Weighted clusters for the spin-1/2 Heisenberg model in a field on the kagome lattice with bonds across the hexagons, J = (1, 1), h = 2

Spins 1/2 sit on the infinite kagome lattice with bonds across the hexagons. Its 2D cell has three sites (A1 to A3), and A2(0,1) is A2 shifted by (0,1) cells. Each cell's nine bonds form two symmetry classes:
class 1, J₁ = 1: A1–A2, A1–A2(0,1), A1–A3, A1–A3(−1,1), A2–A3, A2–A3(−1,0) (making a connected net)
class 2, J₂ = 1: A1–A1(1,0), A2–A2(1,−1), A3–A3(0,1) (diameters of the hexagons, making chains)
H = Σ J Sᵢ·Sⱼ − h Σ Sᶻᵢ counts each bond once, with h = 2 and ħ = 1. Bound the ground-state energy per site, e.

Bounds are rounded outwards (lower ones down, upper ones up). Unless stated otherwise, gaps and percentages come from the printed numbers.

Let c₁, c₂ be the means of ⟨S·S⟩ over each class and m that of ⟨Sᶻ⟩ over the sites. Then e = 2c₁ + c₂ − 2m. Let each bond take the field (1/3)|J| from each end. One bond splits by its total Sᶻ, with levels −0.75, 0.25, −1/12, 7/12. Term by term, e ≥ −3 × 0.75 = −2.2500.

Any state bounds e from above. These repeat a unit along the given cell vectors, perhaps with commuting or disjoint gates on top, so that interval arithmetic can evaluate them on the infinite lattice.
optimized unit | repeated by | e ≤
twelve unentangled spins | (2,0) (0,2) | −0.6898
twelve spins with 36 commuting gates exp(−iθSᶻSᶻ), one a bond, in local axes | (2,0) (0,2) | −0.7870
one 12-site cluster | (2,0) (0,2) | −0.7598
one 12-site cluster joined by three 4-site gates | (2,0) (0,2) | −0.7907

For Anderson's cluster bound, spread one cell's total couplings, 6 for c₁, 3 for c₂ and −6 for m, over the matching terms in a cluster, to make an operator W. Averaged over its symmetry copies, ⟨W⟩ = 3e in the ground state, so e ≥ λ/3 for its lowest eigenvalue λ. The weights can be tuned, and other terms added with weights that cancel over equivalent places, since neither changes that average. These are six of 48 clusters tried with tuned weights, each the best trade-off of bound and simplicity in its size range, except V, picked as a weaker contrast:
I, a class-1 bond with one of its nine neighbours and two further sites: A1, A2, A3, A3(0,1), A3(0,−1)
II, A1 with its six neighbours: A1, A1(1,0), A1(−1,0), A2, A3, A2(0,1), A3(−1,1)
III, A1 with its six neighbours and two further sites: A1, A1(1,0), A1(−1,0), A1(2,0), A1(−2,0), A2, A3, A2(0,1), A3(−1,1)
IV, A1 with its six neighbours and five further sites: A1, A2, A3, A2(0,1), A3(−1,1), A1(−1,0), A2(−1,1), A3(−1,0), A1(1,0), A2(1,0), A3(0,1), A1(−1,1)
V, a square with eight of its twelve neighbours: A1, A3, A3(0,1), A1(1,0), A2(1,0), A2(0,1), A2, A2(1,1), A1(0,1), A3(1,0), A1(1,−1), A3(−1,1)
VI, a class-2 bond with its ten neighbours and two further sites: A1, A1(1,0), A2(0,1), A2(1,0), A3, A3(0,1), A2, A2(1,1), A3(−1,1), A3(1,0), A1(−1,0), A2(−1,1), A3(−1,0), A1(2,0)

The table has certified lower bounds on e, with the number of free weights in brackets. The gap is from a row's best bound to the best trial state's energy, relative to that energy's magnitude, 0.7907.
cluster | sites | bonds by class | equal weights | tuned weights | added pair terms | added three-site terms | gap | seconds
I | 5 | 3+2 | −1.3158 | −1.0442 (3) | −1.0369 (5) | −1.0342 (6) | 31% | 0.2
II | 7 | 6+2 | −1.3349 | −0.9619 (3) | −0.9554 (7) | −0.9535 (9) | 21% | 0.9
III | 9 | 6+4 | −1.1051 | −0.9539 (5) | −0.9425 (13) | −0.9366 (23) | 18% | 2
IV | 12 | 16+6 | −1.1016 | −0.9411 (31) | −0.9162 (145) | not run | 16% | 27
V | 12 | 18+3 | −1.3349 | −0.9716 (2) | −0.9704 (6) | −0.9675 (15) | 22% | 4
VI | 14 | 18+7 | −1.1167 | −0.9203 (20) | −0.8946 (92) | not run | 13% | 71
On VI, tuned weights close 60% of the gap from −1.1167 and added pair terms 7.9%. The 9 sites of III beat the 12 of V by 0.0309.

Number the sites of III from 1 to 9. Each row's terms share its weight evenly.
for | terms | equal weight | mean in a ground state of that W | tuned weight
c₁ | 1–6, 1–7, 1–8, 1–9 | 4 | −0.342 | 4.874
c₁ | 6–7, 8–9 | 2 | 0.250 | 1.126
c₂ | 1–2, 1–3 | 1.5 | −0.313 | 2.694
c₂ | 2–4, 3–5 | 1.5 | 0.237 | 0.306
m | 1 | −2/3 | −0.346 | −2.979
m | 2, 3 | −4/3 | 0.480 | −1.428
m | 4, 5 | −4/3 | 0.500 | −0.157
m | 6, 7, 8, 9 | −8/3 | 0.472 | −1.436
Equal weights let m be −0.346 on site 1 but 0.500 on the equivalent site 4. Tuning gives these two terms the weights −3.0 and −0.079, and both means become 0.165 in a mixture of the tuned W's lowest states. For total Sᶻ = −1/2, 1/2, 3/2, 5/2, 7/2, W's lowest levels are −2.7485, −2.8615, −2.8618, −2.8618, −2.8185, and no other sector goes below the least of them. With these rounded weights, interval Cholesky factorization proves W ≥ −2.8618, so e ≥ −0.9540. The table's −0.9539 comes from a separate certificate, with the weights tuned to seven decimals.

That optimum still tells apart operators that the lattice makes equivalent. Added terms equalize the sets (a), (b) and (c) in turn, each the best of up to four tried, using three of the eight further free weights.
set | added terms | mean just before its turn | weight
(a) | Sᶻ₁Sᶻ₆, Sᶻ₁Sᶻ₇, Sᶻ₁Sᶻ₈, Sᶻ₁Sᶻ₉ | −0.027 | 0.559
(a) | Sᶻ₆Sᶻ₇, Sᶻ₈Sᶻ₉ | −0.065 | −0.559
(b) | SˣSˣ + SʸSʸ on 1–4, 1–5 | 0.132 | −0.31
(b) | SˣSˣ + SʸSʸ on 2–3 | 0.189 | 0.31
(c) | SˣSˣ + SʸSʸ on 1–2, 1–3 | −0.209 | 0.832
(c) | SˣSˣ + SʸSʸ on 2–4, 3–5 | −0.228 | −0.832
The eight earlier weights are now 4.733, 1.267, 2.177, 0.823, −2.983, −1.475, −0.35, −1.192. With this rounding, W ≥ −2.8307, so e ≥ −0.9436, a gain of 0.0104. With unrounded weights, the three steps bring 42%, 30% and 28% of the gain. The table's −0.9425 comes from a separate certificate, with all 13 free weights tuned to seven decimals.

The best lower bound is the table's entry for VI with added pair terms, whose certificate isn't printed. So −0.8946 ≤ e ≤ −0.7907, which is 0.1009 to 0.2048 below the unentangled state's −0.6898. Diagonalizing 15 sites with periods (2,−3) (1,1) gives an uncertified −0.7901, which the upper bound rules out for the infinite lattice.
uncertified mean | optimum of cluster VI | best trial state | difference × coefficient in e
c₁ | −0.1583 | −0.1144 | 0.0878
c₂ | −0.2867 | −0.2339 | 0.0528
m | 0.1456 | 0.1641 | −0.0370
The last column adds up to 0.1036, which differs from cluster VI's gap of 0.1039 owing to rounding.

Retuning cluster IV, without added terms, at other values of h gives these bounds, beside its uncertified means:
h | e ≥ | c₁ | c₂ | m
0.5 | −0.7930 | −0.18 | −0.40 | 0.05
1 | −0.8255 | −0.18 | −0.38 | 0.08
1.5 | −0.8753 | −0.17 | −0.36 | 0.12
2.5 | −1.0239 | −0.14 | −0.29 | 0.18
3 | −1.1247 | −0.11 | −0.24 | 0.22
4 | −1.3864 | −0.01 | −0.08 | 0.32
Used as a trial state at another h, the original ground state has energy e + (−m)(h − 2), which can't be below that row's bound. Since e ≤ −0.7907, h = 4 gives m ≤ (−1.3864 + 0.7907)/(−2) ≤ 0.298 and h = 0.5 gives m ≥ (−0.7930 + 0.7907)/1.5 ≥ −0.002.